Casimir bounds for Fe₆Ni as a ring of 7

Sites 1…6 are Fe³⁺ (s = 5/2); site 7 is Ni²⁺ (s = 1). H = Σ J Sᵢ·Sⱼ over 7 bonds (model values, cm⁻¹):
J = 20 on 1–2, 2–3, 3–4, 4–5, 5–6
J = 16 on 1–7, 6–7
Bound E₀, the lowest of its 139,968 energies, by splitting H into solvable pieces.

Bounds are rounded outwards (lower ones down, upper ones up). Gaps, the slack and its shares come from the printed numbers.

If H is a sum of pieces, E₀ is at least the sum of their lowest eigenvalues. S(A) sums the spins on the sites A, so S(A)² = Σ s(s+1) + 2Σ Sᵢ·Sⱼ. Two such spins of sizes a and b, coupled to c (written a ⊗ b → c), have S(A)·S(B) = [c(c+1) − a(a+1) − b(b+1)]/2. Images are under (1 6)(2 5)(3 4).

Minimizing each bond, E₀ ≥ −5×20×(5/2)×(5/2 + 1) − 2×16×1×(5/2 + 1) = −987. That would need S₂·S(1,3) = −2×8.75 = −17.5, below its minimum −15.

A star is a site with some of its neighbours. A linear program shares the couplings among stars:
  10 S₁·S(2,7) ≥ −10×(5/2)×(7/2 + 1) = −112.5; likewise S₆·S(5,7)
  10 S₂·S(1,3) ≥ −10×(5/2)×(5 + 1) = −150; likewise S₅·S(4,6)
  10 S₃·S(2,4) ≥ −10×(5/2)×(5 + 1) = −150; likewise S₄·S(3,5)
  6 S₇·S(1,6) ≥ −6×1×(5 + 1) = −36
Pairs in several pieces get their full J: 2×10 = 20 on 1–2, 2–3, 3–4; 10 + 6 = 16 on 1–7 (and pairs equivalent by symmetry). So E₀ ≥ −2×112.5 − 2×150 − 2×150 − 36 = −861.

S(A)², S(B)² and S(A)·S(B) commute, so mixed pieces are solvable too, bonded or not:
  −2.5 S₁·S(5,6) + 5 S(5,6)² is least at 5/2 ⊗ 0 → 5/2: −2.5×0 + 5×0 = 0 [2 images]
  10 S₂·S(1,3) + 2.5 S(1,3)² is least at 5/2 ⊗ 5 → 5/2: 10×(−15) + 2.5×30 = −75 [2 images]
  −5 S₃·S(1,5) + 1.25 S(1,5)² is least at 5/2 ⊗ 5 → 15/2: −5×12.5 + 1.25×30 = −25 [2 images]
  10 S₃·S(2,4) + 2.5 S(2,4)² is least at 5/2 ⊗ 5 → 5/2: 10×(−15) + 2.5×30 = −75 [2 images]
  16 S₇·S(1,6) + 2.5 S(1,6)² is least at 1 ⊗ 3 → 2: 16×(−4) + 2.5×12 = −34
Pairs in several pieces get their full J: 2×10 = 20 on 1–2, 2–3, 3–4; 5 − 5 = 0 on 1–3, 2–4; 2.5 − 2.5 = 0 on 1–5; 5 − 2×2.5 = 0 on 1–6 (and pairs equivalent by symmetry). Subtract the squares' s(s+1) terms, 50×8.75 = 437.5. So E₀ ≥ −2×75 − 2×25 − 2×75 − 34 − 437.5 = −821.5.

Any state's mean energy bounds E₀ from above. A collinear state with 2, 4, 6 down frustrates 1–7 and gives −5×125 − 40 + 40 = −625. In a coupled state Sᵢ acts as gᵢS(A) (projection theorem), with g = 1 at first. Joining A to B adds the energy K times the product S(A)·S(B), where K = Σ J gᵢgⱼ over the bonds between them:
  Align S(1,3) to 5: g = 1/2.
  S₆ with S₇, 5/2 ⊗ 1 → 3/2: product (3.75 − 8.75 − 2)/2 = −3.5, K = 16, energy −56; g scales by (8.75 − 3.5)/3.75 = 7/5 and −2/5.
  S(1,3) with S₂, 5 ⊗ 5/2 → 5/2: product (8.75 − 30 − 8.75)/2 = −15, K = 2×20×(1/2) = 20, energy −300; g scales by (30 − 15)/8.75 = 12/7 and −5/7.
  S₅ with S(6,7), 5/2 ⊗ 3/2 → 1: product (2 − 8.75 − 3.75)/2 = −5.25, K = 20×(7/5) = 28, energy −147; g scales by (8.75 − 5.25)/2 = 7/4 and −3/4.
  S(1,2,3) with S(5,6,7), 5/2 ⊗ 1 → 7/2: product (15.75 − 8.75 − 2)/2 = 2.5, K = 16×(3/10)×(6/7) = 144/35, energy 72/7; g scales by (8.75 + 2.5)/15.75 = 5/7 and 2/7.
  S(1,2,3,5,6,7) with S₄, 7/2 ⊗ 5/2 → 1: product (2 − 15.75 − 8.75)/2 = −11.25, K = 20×(30/49) + 20×(1/2) = 1090/49, energy −24525/98.
So E₀ ≤ −56 − 300 − 147 + 72/7 − 24525/98 = −72811/98, with S = 1.

method | certified E₀ | relative gap to −783.79
7 bonds | ≥ −987.00 | 26%
+ 7 stars | ≥ −861.00 | 9.9%
9 pieces as above | ≥ −821.50 | 4.8%
best mixed pieces found (0.2 s) | ≥ −816.83 | 4.2%
SDP, ⟨O†O⟩ ≥ 0 for O linear in the spins (12 moments, <0.1 s) | ≥ −927.24 | 18%
SDP, O quadratic (135 moments, 0.2 s) | ≥ −788.52 | 0.60%
collinear | ≤ −625.00 | 20%
coupled | ≤ −742.96 | 5.2%
matrix-product state (26 multiplets kept, S = 0, 1 s) | ≤ −783.79 | 0

Uncertified ⟨Sᵢ·Sⱼ⟩, averaged over images, in the matrix-product state (coupled state in brackets): −7.73 (−7.43) on 1–2, −1.88 (−1.43) on 1–7, −6.65 (−6.56) on 2–3, −7.42 (−6.89) on 3–4. The last split's slack, −783.79 + 821.5 = 37.71, divides among its pieces by how far their means in that state (from unrounded correlations) exceed their minima:
piece | mean | minimum | share with images
−2.5 S₁·S(5,6) + 5 S(5,6)² | 9.1 | 0 | 48%
10 S₃·S(2,4) + 2.5 S(2,4)² | −71.5 | −75 | 19%
16 S₇·S(1,6) + 2.5 S(1,6)² | −28.7 | −34 | 14%
−5 S₃·S(1,5) + 1.25 S(1,5)² | −22.6 | −25 | 13%
10 S₂·S(1,3) + 2.5 S(1,3)² | −73.7 | −75 | 7%
Rounding makes the shares total 101%.